A sum of squares for an Anderson impurity model on a triangle

The operator cᵢσ removes an electron of spin σ, with nᵢσ = c†ᵢσcᵢσ and nᵢ = nᵢ↑ + nᵢ↓. Summing over both spins, over all sites and over the bonds 1–2, 1–3, 2–3, H = −Σ t(c†ᵢσcⱼσ + h.c.) + Σ U nᵢ↑nᵢ↓ + Σ ε nᵢ. There are N particles. Enclose the lowest eigenvalue E₀ for
  (a) t = 1; U = 4 on site 1 and 0 elsewhere; ε = −4 on site 1 and 0 elsewhere; N = 2
  (b) t = 1 on 1–3 and −1 elsewhere; U = 8 on site 1 and 0 elsewhere; ε = −2 on site 1 and 0 elsewhere; N = 4

Bounds are rounded outwards (lower ones down, upper ones up). Unless stated otherwise, percentages come from the rounded numbers as printed.

(a) The aim is to write the energy as a constant plus squares A†A, whose means cannot be negative. H is unchanged by complex conjugation, ↑ ↔ ↓ and the site permutation (2 3). Average the ground state over the group that these generate, and write ≃ between operators that then have equal means. Then H ≃ −8n₁↑ − 8c†₁↑c₂↑ − 4c†₂↑c₃↑ + 4n₁↑n₁↓. Take
  A₁ = 13c†₁↑ + 5c†₂↑ + 5c†₃↑ − 6n₁↓c†₁↑
    A₁†A₁ = 219 − 169n₁↑ − 120n₁↓ − 25n₂↑ − 25n₃↑ + 120n₁↑n₁↓ − (65c†₁↑c₂↑ + 65c†₁↑c₃↑ + 25c†₂↑c₃↑ − 30n₁↓c†₁↑c₂↑ − 30n₁↓c†₁↑c₃↑ + h.c.) ≃ 219 − 289n₁↑ − 50n₂↑ − 260c†₁↑c₂↑ − 50c†₂↑c₃↑ + 120n₁↑n₁↓ + 120n₁↑c†₁↓c₂↓
  A₂ = n₃↓ − c†₃↓c₂↓ (a G condition, as squares of one-body operators are called)
    A₂†A₂ = n₂↓ + n₃↓ − n₂↓n₃↓ − (c†₂↓c₃↓ + h.c.) ≃ 2n₂↑ − 2c†₂↑c₃↑ − n₂↑n₃↑
  A₃ = 2n₁↑ − 5c†₁↑c₂↑ + 2n₁↑n₁↓
    A₃†A₃ = 4n₁↑ + 25n₂↑ + 12n₁↑n₁↓ − 25n₁↑n₂↑ − (10c†₁↑c₂↑ + 10n₁↓c†₁↑c₂↑ + h.c.) ≃ 4n₁↑ + 25n₂↑ − 20c†₁↑c₂↑ + 12n₁↑n₁↓ − 25n₁↑n₂↑ − 20n₁↑c†₁↓c₂↓
  (Σn − 2) ≃ −2 + 2n₁↑ + 4n₂↑, whose mean is 0
Let W = A₁†A₁ + 70A₂†A₂ + 6A₃†A₃ − 60(Σn − 2), and compare it with the energy term by term:
operator | coefficient in W | in 48H
c†₁↑c₂↑ | −260 + 6·(−20) = −380 | −384
c†₂↑c₃↑ | −50 + 70·(−2) = −190 | −192
n₁↑n₁↓ | 120 + 6·12 = 192 | 192
n₁↑ | −289 + 6·4 − 60·2 = −385 | −384
n₂↑ | −50 + 70·2 + 6·25 − 60·4 = 0 | 0
n₁↑c†₁↓c₂↓ | 120 + 6·(−20) = 0 | 0
n₂↑n₃↑ | 70·(−1) = −70 | 0
n₁↑n₂↑ | 6·(−25) = −150 | 0
1 | 219 − 60·(−2) = 339 | 0
So 48H ≃ W − 339 + n₁↑ − 4c†₁↑c₂↑ − 2c†₂↑c₃↑ + 150n₁↑n₂↑ + 70n₂↑n₃↑. As ⟨W⟩ ≥ 0 and products of n's have means in [0, 1] and the other terms in [−½, ½], E₀ ≥ (−339 − 2 − 1)/48 = −57/8 = −7.125.

For an upper bound, take the state (unnormalized; a ket lists its sites' occupations 0, ↑, ↓ or 2, and its own creation operators stand in the order of those sites, ↑ before ↓):
  4|200⟩ + 3|↑↓0⟩ + 3|↑0↓⟩ − 3|↓↑0⟩ − 3|↓0↑⟩ + |020⟩ + |0↑↓⟩ − |0↓↑⟩ + |002⟩ on sites 1, 2 and 3, with ⟨c†₁↑c₂↑⟩ = ⟨c†₁↓c₂↓⟩ = ⟨c†₁↑c₃↑⟩ = ⟨c†₁↓c₃↓⟩ = 9/28, ⟨c†₂↑c₃↑⟩ = ⟨c†₂↓c₃↓⟩ = 11/56, ⟨n₁↑n₁↓⟩ = 2/7, ⟨n₁↑⟩ = ⟨n₁↓⟩ = 17/28
This gives −8·(9/28) − 4·(11/56) = −47/14 from the hopping, 4·(2/7) = 8/7 from the interaction and −8·(17/28) = −34/7 from the site terms. So ⟨H⟩ = −99/14 ≤ −7.0714.

Hence −7.125 ≤ E₀ ≤ −7.0714, a gap of 1.6% of the energy that the trial state gains by hopping (3.357). Numerically (uncertified) E₀ ≈ −7.0839, so the lower bound has 77% of the slack. Of the unrounded lower bound's slack in the ground state, in shares rounded to add up, the squares in turn hold 5%, 0%, 2%, and the leftover terms 93%.

(b) H is unchanged by complex conjugation and ↑ ↔ ↓. Average the ground state over the group that these generate, and write ≃ between operators that then have equal means. Then H ≃ −4n₁↑ + 4c†₁↑c₂↑ − 4c†₁↑c₃↑ + 4c†₂↑c₃↑ + 8n₁↑n₁↓. Take
  A₁ = 8 − 2n₁↑ − 3n₁↓ − 3n₂↑ − 3n₃↑ + 3c†₂↑c₃↑ + 3c†₃↑c₂↑ (a G condition)
    A₁² = 64 − 28n₁↑ − 39n₁↓ − 30n₂↑ − 30n₃↑ + 12n₁↑n₁↓ + 12n₁↑n₂↑ + 12n₁↑n₃↑ + 18n₁↓n₂↑ + 18n₁↓n₃↑ + (30c†₂↑c₃↑ − 12n₁↑c†₂↑c₃↑ − 18n₁↓c†₂↑c₃↑ + h.c.) ≃ 64 − 67n₁↑ − 30n₂↑ − 30n₃↑ + 60c†₂↑c₃↑ + 12n₁↑n₁↓ + 12n₁↑n₂↑ + 18n₁↑n₂↓ + 12n₁↑n₃↑ + 18n₁↑n₃↓ − 24n₁↑c†₂↑c₃↑ − 36n₁↑c†₂↓c₃↓
  A₂ = c†₁↑c₂↑ − c†₁↑c₃↑ + 4n₁↑n₁↓
    A₂†A₂ = n₂↑ + n₃↑ + 16n₁↑n₁↓ − n₁↑n₂↑ − n₁↑n₃↑ − (c†₂↑c₃↑ − n₁↑c†₂↑c₃↑ − 4n₁↓c†₁↑c₂↑ + 4n₁↓c†₁↑c₃↑ + h.c.) ≃ n₂↑ + n₃↑ − 2c†₂↑c₃↑ + 16n₁↑n₁↓ − n₁↑n₂↑ − n₁↑n₃↑ + 8n₁↑c†₁↓c₂↓ − 8n₁↑c†₁↓c₃↓ + 2n₁↑c†₂↑c₃↑
  A₃ = 4c†₁↑c†₁↓ − 3c†₁↑c†₂↓ + 3c†₁↑c†₃↓ (a Q condition, as squares of pairs c†c† are called)
    A₃†A₃ = 34 − 34n₁↑ − 16n₁↓ − 9n₂↓ − 9n₃↓ + 16n₁↑n₁↓ + 9n₁↑n₂↓ + 9n₁↑n₃↓ + (12c†₁↓c₂↓ − 12c†₁↓c₃↓ + 9c†₂↓c₃↓ − 12n₁↑c†₁↓c₂↓ + 12n₁↑c†₁↓c₃↓ − 9n₁↑c†₂↓c₃↓ + h.c.) ≃ 34 − 50n₁↑ − 9n₂↑ − 9n₃↑ + 24c†₁↑c₂↑ − 24c†₁↑c₃↑ + 18c†₂↑c₃↑ + 16n₁↑n₁↓ + 9n₁↑n₂↓ + 9n₁↑n₃↓ − 24n₁↑c†₁↓c₂↓ + 24n₁↑c†₁↓c₃↓ − 18n₁↑c†₂↓c₃↓
  A₄ = c†₁↑c₁↓ − 3c†₂↑c₁↓ + 3c†₃↑c₁↓ (a G condition)
    A₄†A₄ = 19n₁↓ − n₁↑n₁↓ − 9n₁↓n₂↑ − 9n₁↓n₃↑ + (3n₁↓c†₁↑c₂↑ − 3n₁↓c†₁↑c₃↑ + 9n₁↓c†₂↑c₃↑ + h.c.) ≃ 19n₁↑ − n₁↑n₁↓ − 9n₁↑n₂↓ − 9n₁↑n₃↓ + 6n₁↑c†₁↓c₂↓ − 6n₁↑c†₁↓c₃↓ + 18n₁↑c†₂↓c₃↓
  (Σn − 4) ≃ −4 + 2n₁↑ + 2n₂↑ + 2n₃↑, whose mean is 0
Let W = A₁² + 12A₂†A₂ + 6A₃†A₃ + 8A₄†A₄ + 36(Σn − 4):
operator | in W | in 36H
c†₁↑c₂↑ | 6·24 = 144 | 144
c†₁↑c₃↑ | 6·(−24) = −144 | −144
c†₂↑c₃↑ | 60 + 12·(−2) + 6·18 = 144 | 144
n₁↑n₁↓ | 12 + 12·16 + 6·16 + 8·(−1) = 292 | 288
n₁↑ | −67 + 6·(−50) + 8·19 + 36·2 = −143 | −144
n₂↑ | −30 + 12 + 6·(−9) + 36·2 = 0 | 0
n₃↑ | −30 + 12 + 6·(−9) + 36·2 = 0 | 0
n₁↑n₂↑ | 12 + 12·(−1) = 0 | 0
n₁↑n₃↑ | 12 + 12·(−1) = 0 | 0
n₁↑c†₂↑c₃↑ | −24 + 12·2 = 0 | 0
n₁↑n₂↓ | 18 + 6·9 + 8·(−9) = 0 | 0
n₁↑n₃↓ | 18 + 6·9 + 8·(−9) = 0 | 0
n₁↑c†₂↓c₃↓ | −36 + 6·(−18) + 8·18 = 0 | 0
n₁↑c†₁↓c₂↓ | 12·8 + 6·(−24) + 8·6 = 0 | 0
n₁↑c†₁↓c₃↓ | 12·(−8) + 6·24 + 8·(−6) = 0 | 0
1 | 64 + 6·34 + 36·(−4) = 124 | 0
So 36H ≃ W − 124 − n₁↑ − 4n₁↑n₁↓. Thus E₀ ≥ (−124 − 1 − 4)/36 = −43/12 ≥ −3.5834.

For an upper bound, take the state:
  |220⟩ + |2↑↓⟩ + |2↓↑⟩ − |202⟩ + 7|↑2↓⟩ + 7|↑↓2⟩ on sites 1, 2 and 3, with ⟨c†₁↑c₂↑⟩ = ⟨c†₁↑c₃↑⟩ = 0, ⟨c†₁↓c₂↓⟩ = −7/51, ⟨c†₁↓c₃↓⟩ = 7/51, ⟨c†₂↑c₃↑⟩ = −1/2, ⟨c†₂↓c₃↓⟩ = 1/51, ⟨n₁↑n₁↓⟩ = ⟨n₁↓⟩ = 2/51, ⟨n₁↑⟩ = 1
This gives 2·(−7/51) − 2·(7/51) + 2·(−1/2) + 2·(1/51) = −77/51 from the hopping, 8·(2/51) = 16/51 from the interaction and −2 − 2·(2/51) = −106/51 from the site terms. So ⟨H⟩ = −167/51 ≤ −3.2745.

Hence −3.5834 ≤ E₀ ≤ −3.2745, a gap of 20% of the energy that the trial state gains by hopping (1.510). Numerically E₀ ≈ −3.2749, so the lower bound has over 99% of the slack. The squares hold 7%, 53%, 0%, 1%, and the leftover terms 39%.